A lower bound from overlapping impurity models for an acyclic C₁₄H₁₆ non-Kekulé diradical in the Hubbard model

The molecule is C₁₄H₁₆, with the SMILES [CH2]C(=C)C=CC(C=CC([CH2])=C)=CC=C. Its 14 carbons, numbered in that order, have one π orbital each, and the 13 bonds are 1–2–3, 4–5–…–10, 12–13–14, 2–4, 6–12 and 9–11. The Hamiltonian is H = −t Σ hᵢⱼ + U Σ nᵢ↑nᵢ↓, where hᵢⱼ = Σσ (c†ᵢσ cⱼσ + h.c.) hops along a bond. Here t = 1 and U = 2, so energies are in units of t.

We bound E₀, the lowest energy of this finite lattice model with 14 π electrons, by writing H as small impurity models plus free electrons.

Bounds are rounded outwards (lower ones down, upper ones up). Gaps and their percentages come from the printed numbers.

The Hückel levels are ±2.130, ±1.848, ±1.688, ±1.229, ±0.765, ±0.320 and 0 (twice), so 14 free electrons leave an open shell, with two in the two orbitals at 0. The best determinant found, with Sᶻ = 1, gives −9.823 and a matrix-product state of bond dimension 320 gives E₀ ≤ −10.601. The difference, 0.778, serves as the correlation energy.

Let P be the spin-summed density matrix of free electrons at a temperature τ. For τ = 0.5, the best of seven tried for single atoms, the chemical potential is 0.00 and the occupations, each rounded from its full value, are 1.97, 1.95, 1.93, 1.84, 1.64, 1.31, 1.00 (×2), 0.69, 0.36, 0.16, 0.07, 0.05 and 0.03. In P, atom i is tied to just one other orbital, its bath fᵢ ∝ Σ Pᵢⱼcⱼ over j ≠ i. Since 2n↑n↓ = (n − 1)² + (n − 1), we take from H, for each atom, the two-orbital piece (nᵢ − 1)² − vΣσ(c†ᵢσfᵢσ + h.c.), with fᵢ normalized. What remains has no interaction, and the lowest energies of all the parts add up to a lower bound, although the fᵢ overlap. A piece's lowest energy is 0.5 − √(0.25 + 4v²). Below, fᵢ is row i of 100P, rounded and without its smallest entries, for the first of the equivalent atoms; v is tuned; and the slack is the piece's mean in the symmetry-averaged trial state less its bound.

atoms | fᵢ ∝ | v | energy ≥ | slack
1, 3, 10, 11 | 56c₂ − 10c₅ | 0.22 | −0.1661 | 0.104
2, 9 | 56c₁ + 56c₃ + 46c₄ − 6c₆ | 0.93 | −1.4261 | 0.075
4, 8 | 60c₅ + 46c₂ − 9c₁₂ − 8c₇ | 0.41 | −0.4605 | 0.084
5, 7 | 60c₄ + 49c₆ − 10c₁ − 10c₃ − 8c₈ − 7c₁₃ | 0.57 | −0.7449 | 0.065
6 | 50c₁₂ + 49c₅ + 49c₇ − 10c₁₄ − 6c₂ − 6c₉ | 0.53 | −0.6721 | 0.093
12 | 55c₁₃ + 50c₆ − 9c₄ − 9c₈ | 0.41 | −0.4605 | 0.111
13 | 65c₁₄ + 55c₁₂ − 7c₅ − 7c₇ | 0.68 | −0.9490 | 0.053
14 | 65c₁₃ − 10c₆ | 0.35 | −0.3603 | 0.072

The 14 pieces add up to at least −8.3693. H's one-body matrix less theirs has eigenvalues e = ±0.8700, ±0.4715, ±0.3714, ±0.0991, ±0.0007, ±0.0001 and 0 (twice), and the remainder is Σ e(n − 1) over those orbitals. With 14 electrons Σ e(n − 1) is at least −3.626, so E₀ ≥ −3.626 − 8.3693 = −11.9953. The 14 pieces' slacks add up to 1.193, which is 86% of the 1.3943 between this and the upper bound.

With P unrounded, τ sets how far the baths reach. A piece can also be a bond with its baths (orthogonalized to it and each other), any one-body terms and tuned shares of U. Each bound is found and verified in about 0.4 s for atoms and 1.6 s for bonds, and gaps are shares of the correlation energy.

τ | neighbours' share of Σ Pᵢⱼ², i ≠ j | E₀ ≥ from 14 atoms | gap | E₀ ≥ from 13 bonds | gap
0.1 | 88% | −12.514 | 246% | −11.073 | 61%
0.2 | 92% | −12.209 | 207% | −11.088 | 63%
0.3 | 94% | −12.029 | 184% | −11.090 | 63%
0.5 | 97% | −12.003 | 180% | −11.023 | 54%
0.7 | 99% | −12.122 | 196% | −10.983 | 49%
1 | 99.6% | −12.277 | 215% | −11.009 | 52%
2 | >99.9% | −12.455 | 238% | −11.102 | 64%

At τ = 0.7, the 15 connected triples with their baths (up to six orbitals, 35 s) give E₀ ≥ −10.768, a gap of 21%. Without baths, the bounds and gaps are −15.961 (689%) for atoms, −14.091 (449%) for bonds, −12.391 (230%) for triples and −11.087 (62%) for connected sets of four. At best, −10.768 ≤ E₀ ≤ −10.601. At other U, the best of those temperatures give:

U | best determinant | E₀ ≤ | τ | E₀ ≥ from atoms | gap | τ | E₀ ≥ from bonds | gap
4 | −6.031 | −7.286 | 1 | −9.308 | 161% | 1 | −7.819 | 42%
8 | −3.191 | −4.180 | 2 | −5.921 | 176% | 2 | −4.625 | 45%